Handy–Bessis bounds for the well x⁴ + x³ − 0.25x² + 8x

A particle on the whole line has H = ½p² + V, with V = x⁴ + x³ − 0.25x² + 8x and ħ = m = 1. Bound the lowest level, E₀.

Bounds, including derived ones, are rounded outwards (lower ones down, upper ones up). Widths come from the printed numbers.

The lowest state has no node, so μₜ = ∫xᵗψ dx are the moments of a positive measure. For a test function h, (H − E)h = R with
  R = −0.5h″ + (x⁴ + x³ − 0.25x² + 8x − E)h.
At E = E₀, ∫Rψ dx = 0. Taking h = xᵗ gives
  μₜ₊₄ + μₜ₊₃ − 0.25μₜ₊₂ + 8μₜ₊₁ − Eμₜ − 0.5t(t − 1)μₜ₋₂ = 0
With μ₀ = 1, in terms of E, μ₁, μ₂ and μ₃,
  μ₄ = E − 8μ₁ + 0.25μ₂ − μ₃
  μ₅ = −E + 8μ₁ + Eμ₁ − 8.25μ₂ + 1.25μ₃
  μ₆ = (16 + 20E − 160μ₁ − 16Eμ₁ + 133μ₂ + 16Eμ₂ − 152μ₃)/16
  μ₇ = (−16 − 152E + 1264μ₁ + 20Eμ₁ − 198μ₂ − 16Eμ₂ + 285μ₃ + 16Eμ₃)/16

Their Hankel matrix must be positive. For instance,
  μ₂μ₄ − μ₃² = Eμ₂ − 8μ₁μ₂ + 0.25μ₂² − μ₂μ₃ − μ₃² ≥ 0
Where that fails, some h has R > 0, which the integral above forbids at E₀. At E = −10,
  h = x⁴ + 6x³ + 11x² + 6x + 1.9
  h″ = 12x² + 36x + 22
  R = x⁸ + 7x⁷ + 16.75x⁶ + 23.5x⁵ + 63.15x⁴ + 148.4x³ + 151.525x² + 57.2x + 8
R is positive, with minimum 0.035 at x ≈ −1.62. As h > 0 too, the local energy E + R/h exceeds E, and E₀ > −10 (Barta).
At E = −7,
  h = x⁶ + 9.4x⁵ + 32x⁴ + 47.4x³ + 31x² + 13.3x + 4.6
  h″ = 30x⁴ + 188x³ + 384x² + 284.4x + 62
  R = x¹⁰ + 10.4x⁹ + 41.15x⁸ + 85.05x⁷ + 152.6x⁶ + 354.25x⁵ + 598.35x⁴ + 487.075x³ + 130.25x² − 12.3x + 1.2
R is positive, with minimum 0.074 at x ≈ −1.01. Here h changes sign at x ≈ −2.34 and −0.772. Kept only where h < 0, so that hR < 0, the test function is a trial state of energy below E, so E₀ < −7.
The table has the best bounds found as more moments are used, each with an exactly checked h. Diagonalization guides the search for E. The interval's width is relative to the first excitation energy, E₁ − E₀ ≈ 4.17.

moments up to | matrix size | E₀ | width | seconds
x⁴ | 3 | ≥ −11.0 | — | 0.02
x⁶ | 4 | ≥ −11.0 | — | 0.03
x⁸ | 5 | ≥ −9.7 | — | 0.03
x¹⁰ | 6 | [−9.6, −7.3] | 0.55 | 0.04
x¹² | 7 | [−9.14, −8.1] | 0.25 | 0.03
x¹⁴ | 8 | [−8.90, −8.46] | 0.11 | 0.03
x¹⁶ | 9 | [−8.88, −8.70] | 0.043 | 0.03
x²⁰ | 11 | [−8.781, −8.749] | 0.0077 | 0.05
x²⁴ | 13 | [−8.7636, −8.7582] | 0.0013 | 0.07
x²⁸ | 15 | [−8.76204, −8.7612] | 2.0×10⁻⁴ | 0.1
x³² | 17 | [−8.76185, −8.76172] | 3.1×10⁻⁵ | 0.2
x⁴⁰ | 21 | [−8.7617775, −8.7617747] | 6.7×10⁻⁷ | 0.3

Any positive factor may multiply both the measure and the test function, which changes the recursion. With moments up to x¹⁶, and factors scaled to the diagonalized state's size:

factor | E₀ | width
exp(−0.04x²) | [−8.87, −8.714] | 0.037
exp(−0.1x²) | [−8.86, −8.716] | 0.035
exp(−0.3x²) | [−8.793, −8.70] | 0.022

With the factor exp(−0.3x²),
  R = −0.5h″ + 0.6xh′ + (x⁴ + x³ − 0.43x² + 8x + 0.3 − E)h
  μₜ₊₄ + μₜ₊₃ − 0.43μₜ₊₂ + 8μₜ₊₁ + [0.3(2t + 1) − E]μₜ − 0.5t(t − 1)μₜ₋₂ = 0
At E = −9.2,
  h = x⁶ + 6x⁵ + 12x⁴ + 10x³ + 6x² + 2.5x + 1.05
  h′ = 6x⁵ + 30x⁴ + 48x³ + 30x² + 12x + 2.5
  h″ = 30x⁴ + 120x³ + 144x² + 60x + 12
  R = x¹⁰ + 7x⁹ + 17.57x⁸ + 27.42x⁷ + 71.94x⁶ + 175.2x⁵ + 208.77x⁴ + 100.975x³ + 11.7485x² + 3.65x + 3.975
R is positive, with minimum 0.10 at x ≈ −1.65. Also h > 0, so E₀ > −9.2.
At E = −8.5,
  h = x⁸ + 9x⁷ + 30x⁶ + 45x⁵ + 31x⁴ + 12.5x³ + 5.2x² + 5.5x + 2.2
  h′ = 8x⁷ + 63x⁶ + 180x⁵ + 225x⁴ + 124x³ + 37.5x² + 10.4x + 5.5
  h″ = 56x⁶ + 378x⁵ + 900x⁴ + 900x³ + 372x² + 75x + 10.4
  R = x¹² + 10x¹¹ + 38.57x¹⁰ + 79.13x⁹ + 148.7x⁸ + 381.15x⁷ + 708.37x⁶ + 595.325x⁵ + 2.664x⁴ − 276.065x³ − 90.946x² + 31.8x + 14.16
R is positive, with minimum 0.011 at x ≈ −1.30. Here h changes sign at x ≈ −2.57 and −0.534, so E₀ < −8.5.

moments up to | E₀ with this factor | width | seconds
x⁴ | ≥ −11.2 | — | 0.01
x⁶ | [−10.4, 4.4] | 3.5 | 0.02
x⁸ | [−10.0, −6.2] | 0.91 | 0.02
x¹⁰ | [−9.09, −7.1] | 0.48 | 0.02
x¹² | [−9.08, −8.55] | 0.13 | 0.03
x¹⁴ | [−8.87, −8.63] | 0.058 | 0.03
x¹⁶ | [−8.793, −8.70] | 0.022 | 0.04
x²⁰ | [−8.7658, −8.752] | 0.0033 | 0.05
x²⁴ | [−8.7630, −8.7611] | 4.6×10⁻⁴ | 0.1
x²⁸ | [−8.76194, −8.76170] | 5.8×10⁻⁵ | 0.1
x³² | [−8.761786, −8.761757] | 7.0×10⁻⁶ | 0.2
x⁴⁰ | [−8.76177633, −8.76177590] | 1.0×10⁻⁷ | 0.3

E₀ is concave in the coefficient of x in V, with slope ⟨x⟩. The same method gives E₀ ≥ −8.3101274 at 7.7 and E₀ ≥ −9.2184476 at 8.3. The chords to E₀ ≤ −8.76177590 at 8 put ⟨x⟩ in [−1.523, −1.505], and diagonalization gives −1.514.

Let E* be the lowest level for V = x⁴ + x³ − 0.125x² + 8x. With test functions exp(−0.3x²) h,
  R = −0.5h″ + 0.6xh′ + (x⁴ + x³ − 0.305x² + 8x + 0.3 − E)h
  μₜ₊₄ + μₜ₊₃ − 0.305μₜ₊₂ + 8μₜ₊₁ + [0.3(2t + 1) − E]μₜ − 0.5t(t − 1)μₜ₋₂ = 0
  μ₄ = −0.3 + E − 8μ₁ + 0.305μ₂ − μ₃
  μ₅ = 0.3 − E + 7.1μ₁ + Eμ₁ − 8.305μ₂ + 1.305μ₃
  μ₆ = (24340 + 52200E − 381600μ₁ − 40000Eμ₁ + 275921μ₂ + 40000Eμ₂ − 384400μ₃)/40000
At E = −10,
  h = x⁴ + 20x³ + 200x² + 100x + 40
  h′ = 4x³ + 60x² + 400x + 100
  h″ = 12x² + 120x + 400
  R = x⁸ + 21x⁷ + 219.695x⁶ + 301.9x⁵ + 251.7x⁴ + 1851.5x³ + 3081.8x² + 1350x + 212
R is positive, with minimum 5.9 at x ≈ −1.58. Also h > 0, so E* > −10.
At E = −5,
  h = x⁴ + x³ − 3x² + x + 1
  h′ = 4x³ + 3x² − 6x + 1
  h″ = 12x² + 6x − 6
  R = x⁸ + 2x⁷ − 2.305x⁶ + 5.695x⁵ + 18.615x⁴ − 16.205x³ − 17.805x² + 10.9x + 8.3
R is positive, with minimum 0.56 at x ≈ −0.656. Here h changes sign at x ≈ −2.37 and −0.422, so E* < −5.
Moments up to x⁴⁰ put E* in [−8.46436010, −8.46435970], and E* − E₀ in [0.29741580, 0.29741663].